Zero-point energy of FBO with the exact kinetic energy

In FBO, let ρ₁ and ρ₂ be the vectors from the central B to F and O, in units of 1.286 and 1.207 Å, and θ the angle between them. Put uᵢ = 1/|ρᵢ|, zᵢ = 1 − uᵢ and d = cos θ + 1. With the commonest isotopes and the centre of mass removed, in cm⁻¹,

H = −0.5365∇₁² − 0.7234∇₂² − (0.9622∇₁ + 1.025∇₂)² + V₁ + V₂ + (0.5365u₁² + 0.7234u₂²)(19600d + 7400d²) + W,
V₁ = 350000z₁² − 239000z₁³ + 1000000z₁⁶,
V₂ = 512000z₂² − 288000z₂³ + 900000z₂⁶,
W = 47000z₁z₂.

The potential was fitted to B3LYP/def2-TZVPP gradients near equilibrium, except for the sixth powers, which were added to keep each Vᵢ above most of its quadratic term. The rounded numbers define H. Bound the lowest of its levels E₀ ≤ E₁ ≤ … with zero angular momentum. All claims are about this model, not about experiment.

Bounds, including any figure marked "at least", are rounded outwards (lower ones down, upper ones up), and the coefficients of inequalities in the safe direction. Gaps and percentages come from the printed bounds.

Three steps lead to a solvable operator below H. The term with the sum of gradients is the central B atom's kinetic energy, which is nonnegative and is dropped. By Sturm's theorem V₁ ≥ 279000z₁² and V₂ ≥ 418000z₂². And completing squares, 47000z₁z₂ ≥ −22900z₁² − 24200z₂².

At zero angular momentum ψ depends only on the lengths ρᵢ and on c = cos θ, and on ρ₁ρ₂ψ each −∇ᵢ² acts as −∂²/∂ρᵢ² + uᵢ²L², with L² = −∂_c(1 − c²)∂_c. What is left therefore separates, since both bonds see the same angular operator L² + 19600d + 7400d². Its lowest levels λ are at least 197.86, 595.08 and 993.49, as found in Legendre polynomials with the potential among high degrees replaced by its minimum.

Each bond is then a Kratzer problem k(−∂²/∂ρ² + λu²) + Dz², with levels D(1 − g/n²) for g = D/k and n = v + ½ + √(g + λ + ¼), v = 0, 1, …. For B–F, k = 0.5365 and D = 279000 − 22900 = 256100, so g ≈ 477353 and the lowest has n − √g ≈ 0.643355 and an energy of at least 476.28. For B–O, k = 0.7234 and D = 418000 − 24200 = 393800, so g ≈ 544374 and the lowest has n − √g ≈ 0.634242 and an energy of at least 676.16. Adding the two bonds' energies at the same λ, for quanta (v₁, v₂, angular), gives E₀ ≥ 1152.44 from (0, 0, 0), E₁ ≥ 1651.08 from (0, 0, 1), E₂ ≥ 1890.11 from (1, 0, 0) and E₃ ≥ 2150.45 from (0, 0, 2) (200 ms).

That bound on E₀ is 915 under the best upper bound below, or 44% of E₀. In the best trial state below (uncertified), the central atom's kinetic energy accounts for 581 of it, the lowered stretching curves for 151 and the cross terms for 29; the other 154 is gained by relaxing the state.

Temple's inequality needs a bound on E₁ above E₀ ≈ 2067.6, and 1651.08 is below it. Call the separable operator H₀. The levels of H₀ + t(H − H₀) rise with t, so a lower bound at one t holds at all larger t, and for H. If at some t a level's Ritz value is under the known bound on the next, Lehmann's method bounds that level and all lower ones from below. Starting from the separable state (2, 0, 0), with 520 functions (27 s):

t | known | Ritz value of the level beneath, at this t | new bounds
0.06 | E₆ ≥ 2624.6 | 2544.5 | E₅ ≥ 2544.5
0.12 | E₅ ≥ 2544.5 | 2475.0 | E₄ ≥ 2474.9, E₃ ≥ 2460.9
0.36 | E₃ ≥ 2460.9 | 2424.2 | E₂ ≥ 2424.2
0.44 | E₂ ≥ 2424.2 | 2371.3 | E₁ ≥ 2371.2

Now take ρ₁^489.8 exp(−489ρ₁) ρ₂^537.7 exp(−537ρ₂) (1 − cos θ)^98 times a polynomial in ρ₁, ρ₂ and cos θ. All integrals are rational multiples of its norm (3.2 s). The Ritz energy ε is an upper bound, and with E₁ ≥ 2371.2 and the variance σ², Temple's lower bound is ε − σ²/(2371.2 − ε), provided that the denominator is positive.

degree | functions | ε | σ² | Temple's bound | gap/E₀
0 | 1 | 2170 | 299400 | 681 | 72%
2 | 10 | 2076 | 37000 | 1950 | 6.1%
4 | 35 | 2069 | 3820 | 2055 | 0.68%
6 | 84 | 2067.7 | 378.5 | 2066.4 | 0.063%
8 | 165 | 2067.61 | 38.57 | 2067.47 | 0.0068%
10 | 286 | 2067.602 | 3.952 | 2067.588 | 0.00068%

So 2067.588 ≤ E₀ ≤ 2067.602 for FBO. The harmonic frequencies of this H are 2110.59, 1020.04, 507.20 and 507.20, and half their sum, 2072.515, is too high by at least 4.9. The best state has ⟨z₁⟩ = 0.00331, ⟨z₂⟩ = 0.00293 and ⟨d⟩ = 0.010, uncertified.

Gaps and ratios use the printed bounds unless stated. Intermediate decimals and uncertified values are each rounded from full precision. The final lower bound is the row of degree 10.